# A lower bound from sets of anticommuting Pauli strings: the π electrons of the nitrate ion with its N–O4 bond stretched to 1.95 Å

The nitrate ion (NO₃⁻, SMILES O=[N+]([O-])[O-], with its heavy atoms numbered from the left), with its N–O4 bond stretched from 1.24 to 1.95 Å. Bond lengths in Å: O1–N, N–O3 1.24. We keep 6 electrons in 4 atom-centred combinations of RHF/cc-pVDZ orbitals, and freeze the other 26. They are 1 = p(O1), 2 = p(N), 3 = p(O3), 4 = p(O4). Only the Coulomb integrals (pp|qq) are kept, and the mean field of the others is included in h. Off-diagonal elements of h that are smaller than 20 millihartree are dropped.

H = Σ h_pq E_pq + ½ Σ (pq|rs) (E_pq E_rs − δ_qr E_ps), where E_pq = a†_p↑ a_q↑ + a†_p↓ a_q↓. It is defined by these rounded integrals, in units of 5 millihartree, with h_pq = h_qp and (pq|rs) = (qp|rs) = (rs|pq). Any others are zero.
h11 = −368, h22 = −402, h33 = −368, h44 = −370, h12 = −31, h13 = 4, h23 = −31, h24 = −7
(11|11) = 158, (11|22) = 76, (11|33) = 48, (11|44) = 37, (22|22) = 153, (22|33) = 76, (22|44) = 51, (33|33) = 158, (33|44) = 37, (44|44) = 156

Proved bounds are rounded outwards, and the gaps between them come from the printed numbers. Means, estimates and other approximate numbers below are rounded one at a time, so a list of them can miss its exact total in the last digit, and one that shows as zero may just be small. The bounds and gains that are used to compare choices come from unrounded coefficients, so a proof with rounded ones can differ from them. Choices that are combined are tuned again together, so their gains do not simply add.

The aim is to bound the lowest energy E with three up and three down electrons from below, mainly by using which terms of H anticommute.

## Pauli strings

Give each spin orbital a qubit, and write a string as its 4 up qubits, a dot and its 4 down qubits. The Jordan–Wigner mapping turns an occupation into (1 − Z)/2, and a hop a†_p a_q + a†_q a_p into (XZ…ZX + YZ…ZY)/2, running from p to q. With fixed numbers of up and down electrons, exchanging X and Y in a half that has an even number of each, as all of ours do, leaves a string's mean unchanged, and so does exchanging the two halves, in a ground state that is even or odd under reversing all spins. So we may add up the coefficients of such equivalent strings, and later use whichever of them is convenient. Then E is the mean, in that ground state, of
−1026.75 + 128 ZIII·IIII + 122.5 IZII·IIII + 128 IIZI·IIII + 167 IIIZ·IIII + 38 ZZII·IIII + 24 ZIZI·IIII + 18.5 ZIIZ·IIII + 39.5 ZIII·ZIII + 38 ZIII·IZII + 24 ZIII·IIZI + 18.5 ZIII·IIIZ + 38 IZZI·IIII + 25.5 IZIZ·IIII + 38.25 IZII·IZII + 38 IZII·IIZI + 25.5 IZII·IIIZ + 18.5 IIZZ·IIII + 39.5 IIZI·IIZI + 18.5 IIZI·IIIZ + 39 IIIZ·IIIZ − 62 XXII·IIII + 8 XZXI·IIII − 62 IXXI·IIII − 14 IXZX·IIII

Each string P has P² = 1, so 1 ± P = (1 ± P)²/2 is a square. Bounding every string by itself gives E ≥ −1026.75 − 1172.75 = −2199.5.

## A trial state

H is small enough to diagonalize numerically, so we use the ground state and its energy to choose a short trial state, allowing up to nine configurations and 36 determinants in all. For an upper bound, mix these configurations, where |2↑↓2⟩ means a†_1↑ a†_1↓ a†_2↑ a†_3↓ a†_4↑ a†_4↓ acting on the vacuum, and so on:
φ1 = |2↑↓2⟩ − |2↓↑2⟩ + |↑↓22⟩ − |↓↑22⟩
φ2 = |2022⟩
φ3 = |↑2↓2⟩ − |↓2↑2⟩
φ4 = |2202⟩ + |0222⟩
φ5 = |22↑↓⟩ − |22↓↑⟩ + |↑22↓⟩ − |↓22↑⟩
The determinant |2↑↓2⟩ has the energy −2·368 − 402 − 368 − 2·370 + 158 + 156 + 2·76 + 2·48 + 4·37 + 76 + 2·51 + 2·37 = −1284. By the Slater–Condon rules, the lower triangle of ⟨φi|H + 1284|φj⟩ is
φ1: −16
φ2: −124, 32
φ3: 124, 0, 34
φ4: −124, 0, 16, 254
φ5: 28, 0, 0, 0, 312
Take ψ = 17 φ1 + 20 φ2 − 12 φ3 + 6 φ4 − φ5. Then ⟨ψ|H + 1284|ψ⟩ = −140936 and ⟨ψ|ψ⟩ = 1920, so E ≤ −1284 − 140936/1920 ≤ −1357.40.

## Using the numbers of electrons

A term c P wastes |c| + c ⟨P⟩, which we work out, like the later slacks and sums of squares, from unrounded means. In ψ, the strings with only Z waste about 783.7, and the others waste 58.4. But the numbers of electrons are fixed, so
M↑ = 2 + ZIII·IIII + IZII·IIII + IIZI·IIII + IIIZ·IIII
is zero. So we can add ½ (M B + B M) for any B, which is the product M B without the pairs of strings that anticommute. Each string in B adds its coefficient to all its products with a single Z, so it can reduce several of them at once. We can also subtract a product (1 ± P)(1 ± P′) of commuting strings, which is a square, and wastes little if one factor nearly vanishes in ψ. We let B have a constant, each single Z and each hop with a nonzero (pq|rr), and allow every product in which P and P′ are single Z, or are ZZ that share a Z. We expect good multiples to cancel the strings whose signs are wrong for ψ, and to leave large ones with the right sign, as the next step will need those. To find the multiples, we don't use ψ, but look ahead, and tune them for a high bound together with sets of anticommuting strings of any size, with a small penalty on the products. We keep those multiples throughout, though others may suit single strings or pairs better. With multiples that were tuned numerically, together with anticommuting sets, adding
M↑ (−25 − 12 ZIII·IIII − 25.25 IZII·IIII − 12 IIZI·IIII − 6.5 IIIZ·IIII − 14.75 IIII·ZIII − 23.5 IIII·IZII − 14.75 IIII·IIZI − 4 IIII·IIIZ)
and subtracting
24.75(1 + ZIII·IIII)(1 + IIII·ZIII) + 24.75(1 + IIZI·IIII)(1 + IIII·IIZI) + 35(1 + IIIZ·IIII)(1 + IIII·IIIZ) + 0.25(1 + ZZII·IIII)(1 − ZIII·IIZI) + 0.5(1 + ZZII·IIII)(1 − ZIII·IIIZ) + 0.25(1 − ZIII·IZII)(1 − ZIII·IIZI) + 0.5(1 + IZZI·IIII)(1 − IZII·IIIZ)
leaves the constant −1218.5 and these strings.

| string | coefficient | mean in ψ |
| --- | --- | --- |
| IIIZ·IIII | 51 | −1.00 |
| ZIII·IIZI | −5 | 0.32 |
| ZIII·IIIZ | 0.25 | 0.51 |
| IZIZ·IIII | −6.25 | −0.02 |
| IZII·IZII | 14.75 | −0.20 |
| IZII·IIIZ | −1 | −0.02 |
| IIZI·IIIZ | 0.25 | 0.51 |
| XXII·IIII | −62 | 0.67 |
| XZXI·IIII | 8 | −0.45 |
| IXXI·IIII | −62 | 0.67 |
| IXZX·IIII | −14 | 0.04 |

The products waste about 3.8. Now the strings with only Z waste about 23.4 and the others 58.4, and bounding each by itself gives E ≥ −1218.5 − 224.5 = −1443.

## Pairs of anticommuting strings

Two strings anticommute when the number of places at which they have different letters, neither of them I, is odd. If all the strings in A = Σ c P anticommute with each other, their cross terms cancel and A² = Σ c². So for any r ≥ √(Σ c²), r + A ≥ (r + A)²/2r ≥ 0, and the whole set costs r in place of Σ |c|. We take r to be that root, rounded up. A small term x that joins a large term z then adds only about x²/2z. So we expect a string whose mean is small to do best with a partner that is large and already has the right sign. A large string can be divided among several sets, and it is best divided in proportion to the sizes of its partners.

Searching numerically through the 23 inequivalent pairs for the best bound, and then dropping any that add little, gives these.

| set | r | slack in ψ |
| --- | --- | --- |
| 14.75 IZII·IZII − 15.6 XXII·IIII | 21.47 | 7.96 |
| −6.25 IZIZ·IIII − 5.9 IYYI·IIII | 8.6 | 4.76 |
| −46.4 XXII·IIII − 43.8 IYYI·IIII | 63.81 | 3.11 |
| 51 IIIZ·IIII − 14 IXZX·IIII | 52.89 | 1.50 |
| −5 ZIII·IIZI − 4.7 IIII·IXXI | 6.87 | 2.10 |
| 8 IIII·XZXI − 7.6 IIII·IXXI | 11.04 | 2.31 |

That leaves, outside any set,
0.25 ZIII·IIIZ − IZII·IIIZ + 0.25 IIZI·IIIZ
whose sizes add up to 1.5, with a slack of about 1.78 in ψ.
Hence E ≥ −1218.5 − 21.47 − 8.6 − 63.81 − 52.89 − 6.87 − 11.04 − 1.5 = −1384.68.

## Larger sets

The same square shows that the means of anticommuting strings obey the uncertainty relation Σ ⟨P⟩² ≤ 1. The bound above, with its best shares, would be reached if each string had the mean −c/r of its set, or ±1 outside any set. A larger set can help only if those means break the relation. Repeat the numerical search, with sets of any size. Its result includes four larger sets. The table has the three with the largest r, and for comparison four random sets, cut to their three largest strings. The last column is what each would add alone to the pairs' bound (computed, not proved).

| source | strings | means that reach the bound | their sum of squares | the same sum in ψ | gain |
| --- | --- | --- | --- | --- | --- |
| the search | IZII·IZII, XXII·IIII, IYYI·IIII, IYZY·IIII | −0.69, 0.73, 0.69, 0.26 | 1.54 | 0.95 | 9.3 |
| the search | IZIZ·IIII, XXII·IIII, IYYI·IIII | 0.73, 0.73, 0.69 | 1.53 | 0.91 | 4.2 |
| the search | ZIII·IIZI, IIII·XZXI, IIII·IXXI | 0.73, −0.73, 0.69 | 1.53 | 0.76 | 2.6 |
| random | ZIII·IIZI, XXII·IIII, XZXI·IIII | 0.73, 0.73, −0.73 | 1.59 | 0.76 | 1.9 |
| random | ZIII·IIIZ, XXII·IIII, XZXI·IIII | −1.00, 0.73, −0.73 | 2.06 | 0.92 | 0.3 |
| random | IIZI·IIIZ, XZXI·IIII, IXXI·IIII | −1.00, −0.73, 0.69 | 2.00 | 0.92 | 0.2 |
| random | XXII·IIII, IYYI·IIII, IYZY·IIII | 0.73, 0.69, 0.26 | 1.07 | 0.91 | 1.0 |

In full, that search gives these sets.

| set | r | slack in ψ |
| --- | --- | --- |
| −6.25 IZIZ·IIII − 16.3 XXII·IIII − 14.3 IYYI·IIII | 22.57 | 2.11 |
| 51 IIIZ·IIII − 6.3 IXZX·IIII | 51.39 | 0.27 |
| 14.75 IZII·IZII − 42.8 XXII·IIII − 37.5 IYYI·IIII − 7.2 IYZY·IIII | 59.23 | 1.93 |
| −IZII·IIIZ − 2.9 XXII·IIII − 2.5 IYYI·IIII − 0.5 IYZY·IIII | 3.99 | 0.36 |
| −5 ZIII·IIZI + 8 IIII·XZXI − 7.7 IIII·IXXI | 12.18 | 1.78 |

That leaves, outside any set,
0.25 ZIII·IIIZ + 0.25 IIZI·IIIZ
whose sizes add up to 0.5, with a slack of about 0.76 in ψ.
Hence E ≥ −1218.5 − 22.57 − 51.39 − 59.23 − 3.99 − 12.18 − 0.5 = −1368.36.

## Result

So −1368.36 ≤ E ≤ −1357.40 is proved for this Hamiltonian. The window is 10.96 wide (about 55 millihartree). Diagonalizing in floating point gives E ≈ −1357.77, which isn't part of the proof.